Raising a lower bound with dressed operators: the π electrons of formyl fluoride

Formyl fluoride (CHFO, SMILES O=CF). Bond lengths in Å: O–C 1.17. We keep 4 electrons in 3 localized RHF/cc-pVDZ orbitals, and freeze the other 20. Filled in the mean field: 1 = p(F), 2 = π(O–C). Empty: 3 = π*(O–C).

Let a_p and b_p remove an up and a down electron from orbital p, and E_pq = a_p†a_q + b_p†b_q. Then H = Σ h_pq E_pq + ½ Σ (pq|rs) (E_pq E_rs − δ_qr E_ps) is defined by these rounded integrals, with h_pq = h_qp and (pq|rs) = (qp|rs) = (rs|pq). Any others are set to zero. That can drop small repulsion integrals. With that and the rounding, this H is only a model of the active space. Energies are in millihartree.
h11 = −2093, h22 = −1730, h33 = −1375, h12 = −48, h13 = −54, h23 = 9
(11|11) = 857, (11|22) = 274, (11|33) = 355, (22|22) = 608, (22|33) = 530, (33|33) = 560
(12|12) = 5, (13|13) = 38, (23|23) = 151
(11|12) = −2, (11|13) = 118, (11|23) = −54, (22|12) = −13, (22|13) = −44, (22|23) = 96, (33|12) = 4, (33|13) = −37, (33|23) = −11
(12|13) = −4, (12|23) = −24, (13|23) = −3

E₀ is the lowest energy of this finite-basis H for 4 electrons with total spin 0. ⟨H⟩ is linear in the moments γ_pq = ⟨E_pq⟩ and Γ(pq|rs) = ⟨E_pq E_rs⟩ − δ_qr γ_ps, the spin-free one- and two-electron reduced density matrices (RDMs). As H is real, we can take the state to be real, with γ_pq = γ_qp and Γ(pq|rs) = Γ(rs|pq) = Γ(qp|sr). Minimizing ⟨H⟩ over all values of the moments that meet a chosen set of necessary conditions is a semidefinite program, and gives a lower bound (the variational 2-RDM method, or bootstrap).

Our operators are the excitations E_pq, the triplet excitations M_pq = √6 b_p†a_q, the singlet pairs S_pq = b_q a_p + b_p a_q, the triplet pairs T_pq = √6 a_q a_p, the hole pairs S† and T†, and c_p = √2 a_p and c†. The square roots only clear fractions. Averaging a state over all directions of its spin leaves γ and Γ unchanged, so we always do so, for trial states too. Then γ and Γ determine the averages of our operators' products. Normal ordering gives
⟨E_pq†E_rs⟩ = δ_pr γ_qs + Γ(qp|rs)
⟨M_pq†M_rs⟩ = 3δ_pr γ_qs − Γ(qp|rs) − 2Γ(qs|rp)
⟨S_pq†S_rs⟩ = Γ(pr|qs) + Γ(ps|qr)
For holes, add 2δ_pq w_rs + 2δ_rs w_pq − δ_ps w_rq − δ_rq w_ps to each Γ(pq|rs), where w = δ − γ.

The N-representability conditions that we impose are:
- Sum rules, two for the number of electrons and one for the total spin: Σ γ_pp = 4, Σ_r Γ(pq|rr) = 3γ_pq and Σ_r Γ(pr|rq) = 0.
- Box bounds: 0 ≤ γ_pp ≤ 2, 0 ≤ Γ(pp|qq) ≤ 4, and any other γ is within ±1 and Γ within ±2.
- ⟨A†A⟩ ≥ 0 for each single operator A above.
- The square O†O has ⟨O†O⟩ ≥ 0 for every real combination O of the operators in a chosen basis, so that their moment matrix ⟨A†B⟩ is positive semidefinite. It has a block for each type of operator, and the constant 1 counts as type E. Complete blocks give the P (S, T), Q (S†, T†) and G (E, M) conditions. With only two holes, Q alone would already be exact.

This H is small enough to diagonalize, so we do that first. To make a trial state, we take the main kets of the exact lowest state, and optimize and round their amplitudes. This trial state, which we don't normalize, gives an upper bound. In its kets, pq creates the singlet pair a_p†b_q† + a_q†b_p†, and pp creates a_p†b_p†.
ψ = 100|11 22⟩ − 17|11 33⟩ − 3|11 23⟩ − 2|22 33⟩ − |12 33⟩
Its energy is U ≈ −5121.213, and its correlation energy, counted from its first ket, is 26. The orbitals hold 2.00, 1.94 and 0.06 electrons. By the gap we mean U minus the lower bound, and by a gain or loss a rise or fall of the lower bound. We also solve with complete blocks beforehand, and use that bound and E₀ to judge our progress and decide when to stop.

We start with these operators in the basis:
Complete blocks: S, T
The bound is then −5265.7.

The solver's cost grows with the size of the moment matrix, so here we add dressed operators: fixed combinations of up to 4 terms, each of which takes only one row. To find candidates, we take the matrix that each block would have if it were complete, as 1 − θ times its value at the minimizer plus θ times its value in ψ. We search it for small submatrices with a negative eigenvalue, and round the lowest eigenvectors of the most promising. There are three ways to use each: imposing only its own square, adding it to the basis as one operator, so that it can mix with the others in its block, and adding each of its terms separately. Each way includes the one before. At each step we try each candidate as one operator, and keep the one that gains most. Afterwards we compare the three ways for the winner and a random sample of the others. Choices are made before rounding, and ties or very near ties are broken arbitrarily. Gains, losses and computed bounds follow from the rounded gaps, so a very small gain or loss shows as zero. Moments, matrix entries, weights and other diagnostics are each rounded from unrounded values, so they can disagree in the last digits, or show as zero when small. Numbers are computed in floating point unless they are called proved. Proved bounds are rounded outwards, and the windows between them come from the printed numbers, as do percentages. By the minimizer we mean the optimal moments, taken near their analytic centre if they aren't unique.

The dual solution is a certificate: it writes ⟨H⟩ as the bound plus nonnegative terms, such as weighted squares. A term's slack is its value in ψ, so the slacks add up to the gap and show where the bound, or ψ, falls short. In a tight certificate, an operator's square can therefore have a large weight only if the operator nearly annihilates ψ. A certificate's split into squares isn't unique, so squares that we quote in different places can come from different splits. If a square averages to −v at the minimizer, forcing it up to zero should raise the bound by about kv²/2, where k is its stiffness. A new operator often gains more than that, since it allows other squares too. One extra solve gives the stiffness of every square: 1/k = gᵀ(∇²Φ)⁻¹g, where g is the gradient of that average with respect to the independent moments, and Φ = −μ Σ log det is the interior-point solver's barrier, summed over the blocks and scalar inequalities, at the central path's point with μ = gap/200.

Step 1. The gap is 144.5. We try 11 candidates, and show 6.
Slack in each block or other part of the certificate, leaving out any that rounds to zero: single operators 1, S 143, T 1.
The off-diagonal moments that lower the minimizer's energy most, relative to ψ, are Γ(11|13) = −0.40 (0.00 in ψ; coefficient 236 in ⟨H⟩, counting every term with this moment), Γ(11|23) = 0.58 (−0.10 in ψ; coefficient −108 in ⟨H⟩), Γ(23|23) = −0.58 (−0.33 in ψ; coefficient 151 in ⟨H⟩) and Γ(13|13) = −0.65 (−0.04 in ψ; coefficient 38 in ⟨H⟩).
The minimizer has Γ(12|12) = 1.27 (0.01 in ψ; coefficient 5 in ⟨H⟩), Γ(11|12) = −0.39 (0.00 in ψ; coefficient −4 in ⟨H⟩), γ11 = 1.86, γ12 = 0.16, γ22 = 1.81, Γ(11|11) = 1.72, Γ(11|22) = 3.43 and Γ(12|21) = −1.58. For O = M12 + 0.9 M21 − 0.6 M11,
⟨O†O⟩ = [3γ22 − 2Γ(11|22) − Γ(12|21)] + 0.81[3γ11 − 2Γ(11|22) − Γ(12|21)] + 0.36[3γ11 − 3Γ(11|11)] − 5.4Γ(12|12) − 1.2[3γ12 − 3Γ(11|12)] + 3.24Γ(11|12) = 0.15 + 0.24 + 0.15 − 6.86 − 1.98 − 1.26 = −9.56, against 0.1 in ψ.
θ | O | ⟨O†O⟩ | in ψ | k | kv²/2 | gain from its square | as one operator | as separate terms
0 | E12 − E21 | −2.0 | 0.05 | 6.4 | 13 | 2.8 | 2.8 | 2.9
0 | M12 + 0.9 M21 − 0.5 M11 + 0.5 M22 | −11 | 0.1 | 1.4 | 85 | 13.5 | 13.5 | 14.4
0.7 | M12 + 0.9 M21 | −6.5 | 0.11 | 0.75 | 16 | 3.0 | 3.0 | 3.0
0 | M12 + 0.9 M21 − 0.6 M11 | −10 | 0.1 | 2.6 | 130 | 10.7 | 10.7 | 14.4
0 | M12 + 0.9 M21 + 0.5 M22 | −8.8 | 0.12 | 2.4 | 93 | 9.4 | 9.4 | 14.1
0 | S11† − 0.9 S22† + 0.6 S12† | −6.4 | 0.07 | 6.3 | 129 | 11.4 | 11.4 | 20.5
We keep M12 + 0.9 M21 − 0.5 M11 + 0.5 M22. Since M21 puts an electron into the nearly full π(O–C), it nearly annihilates ψ, and its square averages to only 0.17 there.

Step 2. The gap is 131.0. We try 15 candidates, and show 5.
The minimizer has Γ(12|12) = 0.43 (0.01 in ψ; coefficient 5 in ⟨H⟩) and Γ(13|22) = 0.49 (0.00 in ψ; coefficient −88 in ⟨H⟩). For A = M21, B = M12, C = M22 and D = M23,
⟨A†A⟩ = 3γ11 − 2Γ(11|22) − Γ(12|21) = 0.28
⟨A†B⟩ = −3Γ(12|12) = −1.30, ⟨B†B⟩ = 3γ22 − 2Γ(11|22) − Γ(12|21) = 0
⟨A†C⟩ = 3γ12 − 3Γ(12|22) = 0.71, ⟨B†C⟩ = −3Γ(12|22) = 0.27, ⟨C†C⟩ = 3γ22 − 3Γ(22|22) = 0.63
⟨A†D⟩ = 3γ13 − Γ(12|23) − 2Γ(13|22) = −0.78, ⟨B†D⟩ = −3Γ(12|32) = 0.36, ⟨C†D⟩ = 3γ23 − 3Γ(22|23) = 1.03, ⟨D†D⟩ = 3γ33 − 2Γ(22|33) − Γ(23|32) = 0.35
So O = A + 0.8B − 0.7C + 0.6D has ⟨O†O⟩ = −4.1, against 0.17 in ψ.
θ | O | ⟨O†O⟩ | in ψ | k | kv²/2 | gain from its square | as one operator | as separate terms
0 | M12 + 0.9 M21 | −2.1 | 0.11 | 0.25 | 0.6 | 0.2 | 0.2 | 0.8
0 | M21 + 0.8 M12 − 0.7 M22 + 0.6 M23 | −4.1 | 0.17 | 0.14 | 1.2 | 0.3 | 10.6 | 56.0
0.7 | M12 + 0.8 M21 | −1.9 | 0.08 | 0.32 | 0.6 | 0.2 | 0.2 | 0.8
0.7 | S11† − 0.9 S22† | −1.6 | 0.07 | 0.58 | 0.7 | 0.2 | 0.2 | 0.2
0 | S11† + S13† | −1.5 | <0.01 | 31 | 35 | 24.8 | 24.8 | 34.1
We keep S11† + S13†. Since S13† puts an electron into the nearly full p(F), it nearly annihilates ψ, and its square averages to about 0 there.

Step 3. The gap is 106.2. We try 8 candidates, and show 4.
Terms with most slack, taking at most one from each block: the square of S13 + 0.62 S23 − 0.45 S12 + 0.16 S22 + … with weight 106 has 62.
Off the diagonal, the energy is lowered most by Γ(11|13) = −0.44 (0.00 in ψ; coefficient 236 in ⟨H⟩), Γ(11|23) = 0.51 (−0.10 in ψ; coefficient −108 in ⟨H⟩), Γ(22|23) = −0.27 (−0.06 in ψ; coefficient 192 in ⟨H⟩) and Γ(12|22) = 0.99 (0.00 in ψ; coefficient −26 in ⟨H⟩).
The minimizer has Γ(11|23) = 0.51 (−0.10 in ψ; coefficient −108 in ⟨H⟩), γ22 = 1.93, γ23 = 0.10, γ33 = 0.19, Γ(11|22) = 3.62, Γ(11|33) = 0.26, Γ(12|21) = −1.81, Γ(12|31) = 0.21 and Γ(13|31) = 0.05. For O = M13 + 0.8 M12,
⟨O†O⟩ = [3γ33 − 2Γ(11|33) − Γ(13|31)] + 0.64[3γ22 − 2Γ(11|22) − Γ(12|21)] + 1.6[3γ23 − 2Γ(11|23) − Γ(12|31)] = 0.00 + 0.23 − 1.49 = −1.26, against less than 0.01 in ψ.
θ | O | ⟨O†O⟩ | in ψ | k | kv²/2 | gain from its square | as one operator | as separate terms
0 | E12 + E21 | −3.5 | 0.07 | 4.8 | 29 | 17.9 | 17.9 | 17.9
0 | M13 + 0.8 M12 | −1.3 | <0.01 | 180 | 152 | 62.8 | 63.0 | 69.7
0 | M22 − 0.9 M23 | −1.8 | 0.09 | 58 | 94 | 64.8 | 67.7 | 71.7
0 | S11† + S22† | −7.2 | 0.14 | 1.3 | 34 | 20.5 | 24.0 | 31.1
We keep M22 − 0.9 M23.

Step 4. The gap is 38.5. We try 14 candidates, and show 5.
Slack by part: single operators 0.8, M 4.3, S 32.0, S† 0.1, T 1.3.
Terms with most slack: the square of S13 − 0.74 S33 − 0.41 S22 − 0.09 S12 + … with weight 61 has 26.
Off the diagonal, the energy is lowered most by Γ(23|23) = −0.56 (−0.33 in ψ; coefficient 151 in ⟨H⟩), Γ(11|23) = 0.20 (−0.10 in ψ; coefficient −108 in ⟨H⟩) and Γ(12|32) = 0.34 (0.00 in ψ; coefficient −48 in ⟨H⟩).
The minimizer has Γ(12|32) = 0.34 (0.00 in ψ; coefficient −48 in ⟨H⟩). For A = S22†, B = S13† and C = S33†,
⟨A†A⟩ = 4 − 4γ22 + 2Γ(22|22) = 0.19
⟨A†B⟩ = 2Γ(12|32) = 0.68, ⟨B†B⟩ = 2 − γ11 − γ33 + Γ(11|33) + Γ(13|31) = 0
⟨A†C⟩ = 2Γ(23|23) = −1.12, ⟨B†C⟩ = −2γ13 + 2Γ(13|33) = −0.09, ⟨C†C⟩ = 4 − 4γ33 + 2Γ(33|33) = 3.62
So O = A − 0.9B + 0.2C has ⟨O†O⟩ = −1.3, against less than 0.01 in ψ.
θ | O | ⟨O†O⟩ | in ψ | k | kv²/2 | gain from its square | as one operator | as separate terms
0.7 | E23 − 0.9 E12 + 0.2 E32 | −0.61 | 0.006 | 150 | 28 | 14.8 | 14.8 | 21.4
0 | M12 + 0.8 M23 − 0.6 M21 − 0.3 M32 | −2.6 | 0.25 | 8.5 | 29 | 15.1 | 22.8 | 35.7
0 | M12 + 0.8 M23 | −1.4 | 0.11 | 51 | 50 | 15.5 | 17.2 | 20.7
0 | S13† − 0.9 S22† | −1.1 | 0.09 | 100 | 61 | 16.9 | 17.7 | 18.4
0 | S22† − 0.9 S13† + 0.2 S33† | −1.3 | <0.01 | 75 | 63 | 21.3 | 21.4 | 28.4
We keep M12 + 0.8 M23 − 0.6 M21 − 0.3 M32. To see why M23 and M32 go together, note that M23|11 33⟩ = −M32|11 22⟩. These kets have amplitudes −17 and 100 in ψ, so they cancel in M23 − 0.17 M32. Its square averages to 0.0006 in ψ, against 0.17 for M23 alone.

Step 5. The gap is 15.74. We try 12 candidates, and show 6.
Slack by part: single operators 0.8, M 2.4, S 8.3, S† 0.2, T 4.0.
The minimizer has Γ(12|13) = 0.21 (0.00 in ψ; coefficient −8 in ⟨H⟩). For A = M13, B = M21 and C = M12,
⟨A†A⟩ = 3γ33 − 2Γ(11|33) − Γ(13|31) = 0.20
⟨A†B⟩ = −3Γ(12|13) = −0.62, ⟨B†B⟩ = 3γ11 − 2Γ(11|22) − Γ(12|21) = 0.06
⟨A†C⟩ = 3γ23 − 2Γ(11|23) − Γ(12|31) = −0.22, ⟨B†C⟩ = −3Γ(12|12) = −0.07, ⟨C†C⟩ = 3γ22 − 2Γ(11|22) − Γ(12|21) = 0
So O = A + B + 0.5C has ⟨O†O⟩ = −1.3, against 0.16 in ψ.
θ | O | ⟨O†O⟩ | in ψ | k | kv²/2 | gain from its square | as one operator | as separate terms
0 | E13 + 0.9 E23 − 0.7 E21 + 0.2 E32 | −0.39 | 0.039 | 95 | 7.2 | 3.56 | 3.56 | 7.50
0.7 | E13 + 0.9 E23 − 0.5 E21 + 0.2 E32 | −0.34 | 0.025 | 130 | 7.5 | 4.42 | 4.42 | 7.50
0 | M13 + M21 + 0.5 M12 | −1.3 | 0.16 | 2.7 | 2.3 | 1.50 | 1.88 | 11.27
0.7 | M13 + 0.8 M21 | −0.76 | 0.12 | 12 | 3.5 | 1.36 | 2.09 | 7.34
0 | S11† − S23† | −0.83 | 0.010 | 15 | 5.2 | 1.98 | 3.26 | 3.26
0 | S23† + 0.9 S22† | −0.22 | 0.059 | 150 | 3.6 | 4.42 | 5.78 | 10.68
We keep S23† + 0.9 S22†.

Step 6. The gap is 9.96. We try 12 candidates, and show 5.
Terms with most slack: the square of S33 + 0.23 S22 + 0.2 S13 + 0.15 S23 + … with weight 142 has 3.5; the square of S23† + 0.9 S22† + 0.3 S11† + 0.3 S13† with weight 43 has 2.8.
The minimizer has Γ(13|32) = −0.06 (0.00 in ψ; coefficient −6 in ⟨H⟩) and γ23 = −0.01 (−0.05 in ψ; coefficient 18 in ⟨H⟩). For A = E13, B = E23, C = E12 and D = E32,
⟨A†A⟩ = γ33 + Γ(13|31) = 0.01
⟨A†B⟩ = Γ(13|32) = −0.056, ⟨B†B⟩ = γ33 + Γ(23|32) = 0.10
⟨A†C⟩ = γ23 + Γ(12|31) = 0.03, ⟨B†C⟩ = Γ(12|32) = 0.02, ⟨C†C⟩ = γ22 + Γ(12|21) = 0.02
⟨A†D⟩ = Γ(13|23) = −0.01, ⟨B†D⟩ = Γ(23|23) = −0.43, ⟨C†D⟩ = Γ(12|23) = −0.05, ⟨D†D⟩ = γ22 + Γ(23|32) = 1.89
So O = A + B − 0.5C + 0.2D has ⟨O†O⟩ = −0.14, against 0.007 in ψ.
θ | O | ⟨O†O⟩ | in ψ | k | kv²/2 | gain from its square | as one operator | as separate terms
0 | E13 + E23 − 0.5 E12 + 0.2 E32 | −0.14 | 0.007 | 160 | 1.6 | 2.68 | 2.68 | 3.75
0 | M12 + 0.7 M13 + 0.7 M22 − 0.6 M33 | −0.44 | 0.008 | 34 | 3.3 | 2.89 | 3.53 | 8.63
0.7 | M12 + 0.7 M13 + 0.7 M22 − 0.5 M33 | −0.42 | 0.007 | 37 | 3.3 | 2.89 | 3.54 | 8.63
0.7 | M12 + 0.8 M22 | −0.17 | 0.004 | 110 | 1.6 | 0.97 | 5.90 | 6.55
0.7 | S11† + S22† + 0.2 S33† | −0.18 | <0.001 | 12 | 0.19 | 0.20 | 1.22 | 9.40
We keep M12 + 0.8 M22.

Step 7. The gap is 4.06. We try 10 candidates, and show 5.
The minimizer has Γ(22|23) = −0.10 (−0.06 in ψ; coefficient 192 in ⟨H⟩). For A = S23† and B = S22†,
⟨A†A⟩ = 2 − γ22 − γ33 + Γ(22|33) + Γ(23|32) = 0
⟨A†B⟩ = −2γ23 + 2Γ(22|23) = −0.034, ⟨B†B⟩ = 4 − 4γ22 + 2Γ(22|22) = 0.07
So O = A + 0.4B has ⟨O†O⟩ = −0.016, against 0.0056 in ψ.
θ | O | ⟨O†O⟩ | in ψ | k | kv²/2 | gain from its square | as one operator | as separate terms
0.7 | E23 + 0.7 E13 + 0.2 E32 + 0.03 E22 | −0.076 | 0.0027 | 240 | 0.69 | 0.65 | 0.65 | 1.20
0.7 | M12 − M33 | −0.14 | 0.008 | 75 | 0.74 | 0.68 | 1.66 | 2.02
0 | S23† + 0.4 S22† | −0.016 | 0.0056 | 15000 | 1.9 | 0.63 | 1.76 | 1.76
0 | S22† + 0.4 S12† + 0.2 S33† | −0.083 | 0.0045 | 260 | 0.90 | 1.00 | 1.78 | 3.74
0 | S13† + S23† | −0.094 | 0.0035 | 170 | 0.75 | 0.68 | 0.95 | 2.25
We keep S22† + 0.4 S12† + 0.2 S33†. Note that S22†|11 33⟩ = S33†|11 22⟩. These kets have amplitudes −17 and 100 in ψ, so they cancel in S22† + 0.17 S33†. Its square averages to 0 in ψ, against 0.11 for S22† alone.

Step 8. The gap is 2.279. We try 15 candidates, and show 6.
Slack by part: single operators 0.19, M 0.13, S 1.84, S† 0.02, T 0.10.
The minimizer has Γ(11|12) = 0.024 (0.003 in ψ; coefficient −4 in ⟨H⟩) and γ22 = 1.930 (1.942 in ψ). For A = M12 and B = M11,
⟨A†A⟩ = 3γ22 − 2Γ(11|22) − Γ(12|21) = 0
⟨A†B⟩ = 3γ12 − 3Γ(11|12) = −0.031, ⟨B†B⟩ = 3γ11 − 3Γ(11|11) = 0.008
So O = A + 0.9B has ⟨O†O⟩ = −0.049, against 0.0049 in ψ.
θ | O | ⟨O†O⟩ | in ψ | k | kv²/2 | gain from its square | as one operator | as separate terms
0.7 | E13 + 0.7 E23 + 0.1 E32 | −0.020 | 0.0022 | 4300 | 0.86 | 0.492 | 0.492 | 0.492
0 | M12 + 0.8 M11 − 0.6 M33 + 0.5 M21 | −0.17 | 0.022 | 93 | 1.3 | 1.350 | 1.671 | 2.054
0 | M11 + M12 + 0.5 M21 | −0.14 | 0.019 | 170 | 1.7 | 1.290 | 1.855 | 2.054
0.7 | M12 + 0.7 M11 − 0.6 M33 + 0.3 M21 | −0.14 | 0.006 | 160 | 1.6 | 1.519 | 1.694 | 2.054
0 | M12 + 0.9 M11 | −0.049 | 0.0049 | 800 | 1.0 | 0.859 | 1.805 | 2.054
0 | S11† − 0.8 S12† − 0.4 S22† | −0.056 | 0.0062 | 1100 | 1.7 | 1.369 | 1.875 | 2.243
We keep S11† − 0.8 S12† − 0.4 S22†.

Step 9. The gap is 0.404. We try 11 candidates, and show 5.
Terms with most slack: the square of S23 − 0.08 S13 + 0.03 S22 − 0.03 S33 + … with weight 185 has 0.14; the square of S11† + 0.65 S13† − 0.23 S12† − 0.09 S22† + … with weight 139 has 0.10.
The minimizer has Γ(11|13) = 0.0004 (−0.0006 in ψ; coefficient 236 in ⟨H⟩). For A = S11† and B = S13†,
⟨A†A⟩ = 4 − 4γ11 + 2Γ(11|11) = 0
⟨A†B⟩ = −2γ13 + 2Γ(11|13) = 0.0024, ⟨B†B⟩ = 2 − γ11 − γ33 + Γ(11|33) + Γ(13|31) = 0
So O = A − B has ⟨O†O⟩ = −0.0048, against 0.0016 in ψ.
θ | O | ⟨O†O⟩ | in ψ | k | kv²/2 | gain from its square | as one operator | as separate terms
0 | M13 − 0.7 M33 − 0.02 M31 | −0.011 | 0.0007 | 2200 | 0.13 | 0.114 | 0.160 | 0.359
0 | M13 − 0.9 M33 | −0.010 | 0.0040 | 1300 | 0.065 | 0.053 | 0.089 | 0.204
0.7 | M13 − 0.5 M33 − 0.02 M31 | −0.0084 | 0.00015 | 4700 | 0.17 | 0.133 | 0.188 | 0.359
0 | S23† + 0.2 S22† | −0.00087 | 0.000062 | 370000 | 0.14 | 0.086 | 0.320 | 0.320
0 | S11† − S13† | −0.0048 | 0.0016 | 12000 | 0.14 | 0.085 | 0.231 | 0.231
We keep S23† + 0.2 S22†.

With 9 dressed operators, the bound is −5121.297 and the gap is 0.084. We stop here, because the gap meets our target of 0.297. We did try 12 more candidates, which would have gained up to 0.048, but we leave them out. The operators' squares alone would leave a gap of 12.98, and their separate terms (12 operators) would leave 0.036.
For comparison, a greedy search with up to 9 plain operators picks these, with the gap after each: S11† and S13† → 103.2; S12† → 33.9; S23† → 10.97; S22† → 1.795; S33† → 0.036.

Completing every block, which gives all of P, Q and G, would leave a gap of 0.036. Adding the T1 and T2 conditions as well, ⟨O†O + OO†⟩ ≥ 0 for every cubic O, would leave 0.036.

The sum-of-squares certificate for the conditions that we chose, rounded to rational numbers and verified in exact arithmetic, proves E₀ ≥ −5121.298. These are some of its main squares:
weight | operator | slack
179 | S23† + 0.56 S22† − 0.18 S11† − 0.17 S13† + … | 0.016
137 | S33 + 0.4 S23 + 0.18 S22 − 0.04 S13 + … | 0.047
93 | S11† + S13† + 0.37 S22† + 0.17 S12† + … | 0.005
79 | S12† − S11† − 0.46 S23† + 0.27 S13† + … | 0.0001
77 | M12 + 0.77 M22 − 0.06 M11 + 0.06 M21 + … | 0.004
20 | M23 + 0.99 M12 − 0.42 M22 − 0.24 M11 + … | 0.010
Note that S33|11 33⟩ = S22|11 22⟩. These kets have amplitudes −17 and 100 in ψ, so they cancel in S33 + 0.17 S22. Its square averages to 0.0024 in ψ, against 0.11 for S33 alone.

With the trial state, we have proved −5121.298 ≤ E₀ ≤ −5121.213, a window of 0.085, or 0.33% of ψ's correlation energy. Our earlier diagonalization gave E₀ ≈ −5121.249, so the lower bound is off by 0.049 and the upper by 0.036.